Weighted Anderson clusters for a spin-½ Heisenberg strip with four sites, one triangle and one pendant spin per cell

Each cell n ∈ ℤ has spins aₙ, bₙ, cₙ and dₙ of length ½ (ħ = 1), and

H = Σₙ [aₙ·bₙ + 1.5 (aₙ·dₙ + dₙ·aₙ₊₁) + bₙ·cₙ + dₙ·dₙ₊₁].

Bound the ground-state energy per cell, e, by sharing each coupling among its copies in a finite cluster, equally and then optimally.

Gaps come from the printed, rounded bounds.

If the translates of K add up to H, then e is at least K's lowest level. All bounds are verified and rounded outwards. On the consecutive sites d₁, a₂, b₂, c₂, d₂ (written d₁…d₂), equal shares give

K = a₂·b₂ + (3/2) (a₂·d₂ + d₁·a₂) + b₂·c₂ + d₁·d₂.

The sectors of K begin at −2.083 for total spin ½ (5 multiplets), −1.225 for 3/2 (4) and 1.5 for 5/2 (1). The lowest is a root of 32λ³ + 64λ² − 30λ − 51. So e ≥ −2.083.

On d₁…d₃, equal shares give

K = (1/2) (a₂·b₂ + a₃·b₃ + b₂·c₂ + b₃·c₃ + d₁·d₂ + d₂·d₃) + (3/4) (a₂·d₂ + a₃·d₃ + d₁·a₂ + d₂·a₃).

The sectors of K begin at −2.0651 for total spin ½ (42 multiplets), −1.682 for 3/2 (48), −1.224 for 5/2 (27), −0.193 for 7/2 (8) and 1.5 for 9/2 (1). So e ≥ −2.066.

The lowest multiplet has ⟨a₂·d₂⟩ = −0.36 and ⟨a₃·d₃⟩ = −0.57; ⟨d₁·a₂⟩ = −0.57 and ⟨d₂·a₃⟩ = −0.36. To first order, moving part of a positive coupling to a copy with a higher mean raises the level. Optimizing and rounding gives

K = 0.5 a₂·b₂ + 0.5 a₃·b₃ + 0.85 a₂·d₂ + 0.65 a₃·d₃ + 0.65 d₁·a₂ + 0.85 d₂·a₃ + 0.5 b₂·c₂ + 0.5 b₃·c₃ + 0.5 d₁·d₂ + 0.5 d₂·d₃.

The sectors of K begin at −2.0471 for total spin ½, −1.744 for 3/2, −1.239 for 5/2, −0.325 for 7/2 and 1.5 for 9/2. So e ≥ −2.048.

Matrix-product states of bond dimension χ give e ≤ −1.904 (χ = 2), −1.983 (χ = 4), −2.008 (χ = 8) and −2.011 (χ = 16 to 48). For 13 of the 30 clusters tried, picked by their results, the table has the lower bound with equal shares, that level's total spin, and the bound with optimized shares. A gap is the distance to −2.011 as a fraction of |e| ≈ 2.011.

cluster | spins | states | equal shares | total spin | gap | optimized | gap | time
d₁…d₂ | 5 | 32 | −2.083 | ½ | 3.6% | −2.083 | 3.6% | 0.01 s
c₁…d₂ | 6 | 64 | −2.083 | degenerate | 3.6% | −2.083 | 3.6% | 0.01 s
d₁…b₃ | 7 | 128 | −2.362 | ½ | 17% | −2.083 | 3.6% | 0.04 s
a₁…d₂ | 8 | 256 | −2.158 | 1 | 7.3% | −2.083 | 3.6% | 0.05 s
a₁…a₃ | 9 | 512 | −2.329 | ½ | 16% | −2.055 | 2.2% | 0.07 s
b₁…b₃ | 9 | 512 | −2.378 | ½ | 18% | −2.083 | 3.6% | 0.07 s
c₁…c₃ | 9 | 512 | −2.158 | degenerate | 7.3% | −2.083 | 3.6% | 0.09 s
d₁…d₃ | 9 | 512 | −2.066 | ½ | 2.7% | −2.048 | 1.8% | 0.07 s
c₁…d₃ | 10 | 1024 | −2.066 | degenerate | 2.7% | −2.048 | 1.8% | 0.1 s
d₁…b₄ | 11 | 2048 | −2.229 | ½ | 11% | −2.047 | 1.8% | 0.2 s
a₁…d₃ | 12 | 4096 | −2.104 | 0 | 4.6% | −2.047 | 1.8% | 0.3 s
d₁…d₄ | 13 | 8192 | −2.055 | ½ | 2.2% | −2.032 | 1.0% | 0.4 s
c₁…d₄ | 14 | 16384 | −2.055 | degenerate | 2.2% | −2.032 | 1.0% | 2 s

So −2.032 ≤ e ≤ −2.011. The lower bound comes from the row d₁…d₄, by a separate certificate that is not printed. Optimized, d₁…d₃ already beats the −2.055 of 13 spins with equal shares. The cluster b₁…b₃, which cuts a₁·b₁, a₁·d₁, d₀·d₁ on the left and a₃·d₃, b₃·c₃, d₂·d₃ on the right, leaves an optimized gap of 0.072, which is 1.9 times the 0.037 of d₁…d₃, which cuts a₁·d₁, d₀·d₁ on the left and d₃·a₄, d₃·d₄ on the right. On d₁…b₄ optimizing gains 0.182. With the rest kept equal, reweighting aₙ·bₙ, bₙ·cₙ and dₙ·dₙ₊₁ alone recovers 71% of the unrounded gain; aₙ·dₙ and dₙ·aₙ₊₁ alone, 18% (separate gains need not add up).

On d₁…d₄, the rounded shares below, listed from left to right, prove e ≥ −2.033. This cluster's −2.032 in the table above uses the shares before rounding. At the optimum, some state of the lowest level gives all copies of a term one mean. The means are uncertified.

term | copies' means at equal shares | new shares | common mean at the optimum | trial state
aₙ·bₙ | −0.19, −0.19, −0.19 | 0.28, 0.44, 0.28 | −0.198 | −0.205
aₙ·dₙ | −0.30, −0.45, −0.60 | 0.48, 0.68, 0.34 | −0.430 | −0.302
dₙ·aₙ₊₁ | −0.60, −0.45, −0.30 | 0.34, 0.68, 0.48 | −0.430 | −0.524
bₙ·cₙ | −0.70, −0.70, −0.70 | 0.28, 0.44, 0.28 | −0.699 | −0.696
dₙ·dₙ₊₁ | 0.18, 0.20, 0.18 | 0.3, 0.4, 0.3 | 0.154 | 0.128

Periodic rings have the uncertified energies per cell −2.0435 for 3 cells (below [−2.032, −2.011]) and −2.0295 for 4 (inside).

With coupling J on aₙ·bₙ, bₙ·cₙ and dₙ·dₙ₊₁, the cluster d₁…d₃ has these rounded best shares. The upper bounds use χ ≤ 16.

J | equal-share bound | shares of aₙ·bₙ | aₙ·dₙ | dₙ·aₙ₊₁ | bₙ·cₙ | dₙ·dₙ₊₁ | e ≥ | e ≤
0.25 | −1.588 | 0.125, 0.125 | 1, 0.5 | 0.5, 1 | 0.125, 0.125 | 0.125, 0.125 | −1.548 | −1.481
0.5 | −1.739 | 0.25, 0.25 | 0.9375, 0.5625 | 0.5625, 0.9375 | 0.25, 0.25 | 0.25, 0.25 | −1.705 | −1.647
1.5 | −2.554 | 0.75, 0.75 | 0.9, 0.6 | 0.6, 0.9 | 0.75, 0.75 | 0.75, 0.75 | −2.509 | −2.458
2 | −3.276 | 1, 1 | 0.95, 0.55 | 0.55, 0.95 | 1, 1 | 1, 1 | −3.166 | −3.046